Bose–Bose mixture on the square brush at filling 1/2 + 1/2

Each site of the infinite square brush (a square lattice of A sites, each with one B site hanging from it) holds any number of bosons a and b, with n = n_a + n_b. An A site (1/2 of all) has 4 square bonds and 1 pendant bond, and a B site has 1 pendant bond.
H = −Σ_square K_ij − 3 Σ_pendant K_ij + Σ u_i, with K_ij = a_i†a_j + b_i†b_j + h.c. and u = 3n_a(n_a − 1) + 6n_b(n_b − 1) + 3n_a n_b.
Bound e, the lowest energy per site at mean density ⟨n_a⟩ = 1/2 and ⟨n_b⟩ = 1/2.

Bounds and percentage ranges are rounded outwards (lower ends down, upper ends up), and the tail's coefficients down. Gaps and other percentages come from the printed numbers.

Anderson's bound writes H as a sum of overlapping cluster Hamiltonians h, each at least its lowest level. A chemical potential handles the density: replacing u by v = u + 2.85n_a + 0.73n_b shifts e by 1.79. Each h conserves N = Σ n, so small N can be diagonalized (levels at or near the minimum are rounded down, to certified floors). For the tail of large N, h is bounded by a sum of one-site floors, since ±K_ij ≤ n_i + n_j, and minimizing over the composition gives u ≥ (21/8)n² − 3n_a − 6n_b. Of the coefficients of n_a and n_b, the lower is used for n.
A square bond has h = −K₁₂ + (1/7)(v₁ + v₂). On |a, b⟩, |ab, 0⟩ (symmetrized) it is [179/350, −2; −2, 0.94]. For N = 0…8 the lowest levels, with their (N_a, N_b), are 0, −0.896 (0, 1), −1.2858 (1, 1), −1.286 (2, 1), −1.072 (2, 2), −0.448 (3, 2), 0.59 (4, 2), 2.047 (5, 2), 3.743 (5, 3). For whole n the floor is 0.375n² − 1.7529n ≥ 2n − 9.3895 on each end, so h ≥ 2N − 18.779, which is at least −0.779 from N = 9 on.
A pendant bond, from A to B, has h = −3K₁₂ + (3/7)v₁ + v₂. On |0, ab⟩, |b, a⟩, |a, b⟩, |ab, 0⟩ it is [6.58, −3, −3, 0; −3, 1107/350, 0, −3; −3, 0, 683/350, −3; 0, −3, −3, 2.82]. For N = 0…7 the lowest levels, with their (N_a, N_b), are 0, −2.486 (0, 1), −2.7073 (1, 1), −1.617 (1, 2), 0.691 (2, 2), 4.692 (3, 2), 10.446 (4, 2), 17.894 (4, 3). For whole n the floor is 1.125n² − 5.2586n ≥ 5n − 23.168 on A and 2.625n² − 8.27n ≥ 5n − 16.185 on B, so h ≥ 5N − 39.353, which is at least 0.647 from N = 8 on.
So e ≥ −1.79 − 1.286 + 1/2 × (−2.7073) ≥ −4.430.

Trial states bound e from above. The best Gutzwiller product of one-site states that was found has probabilities P(0), P(1), … ≈ 0.192, 0.467, 0.277, 0.058, 0.006, <0.001, … with |⟨a⟩| = 0.78 and |⟨b⟩| = 0.70 on A, and 0.356, 0.516, 0.120, 0.008, <0.001, … with |⟨a⟩| = 0.57 and |⟨b⟩| = 0.59 on B. From its unrounded amplitudes, on-site energy 1.4882 and hopping −4.7791 give e ≤ −3.290. Products of clusters of 2 sites, holding all the pendant bonds, give −3.444.

In the table, a cluster's bonds first have equal weights within a class, each with its share of its ends. Then each u, n_a, n_b and bond gets its own weight. The chemical potential is optimized for every entry. Sectors up to the listed N (lower for a row's smaller clusters) are certified one by one, on symmetric states, which hold the lowest level by Perron–Frobenius. An asterisk means that the tail's floor is reached, so a higher N could do better. Gaps from the reweighted bounds to −3.444 are relative to T = 4.77, the size of the hopping energy in the cluster product.
clusters | sites | N ≤ | states in the largest sector | e ≥ (equal) | e ≥ (reweighted) | gap | seconds
bonds | 2, 2 | 18 | 100 | −4.430 | −4.359* | 19% | 3
pairs of adjacent bonds of one class + pendant bonds | 3, 2 | 22 | 3060 | −4.312 | −4.167* | 15% | 18
4-rings + pendant bonds | 4, 2 | 18 | 6275 | −4.242 | −4.102* | 14% | 13

For the 4-rings + pendant bonds, leaving the weights of n or of u unoptimized gives −4.162 or −4.242. With all weights free, also making equivalent sites agree on every P(n) up to n = 4 gives −4.067. Thus −4.067 ≤ e ≤ −3.444, and the Gutzwiller bound is too high by 3.2% to 17% of T.

With the hopping scaled by s, using reweighted bonds:
s | e ≥ | Gutzwiller e ≤
1/4 | −0.708 | −0.219
1/2 | −1.861 | −1.073
3/4 | −3.090 (limited by the tail) | −2.131
5/4 | −5.647 (limited by the tail) | −4.511
3/2 | −6.957 (limited by the tail) | −5.772
2 | −9.630 (limited by the tail) | −8.369
As e is concave in s, the true hopping energy at s = 1 is at least (−9.63 + 3.444)/1 = −6.186 and at most (−3.444 + 0.708)/0.75 = −3.648.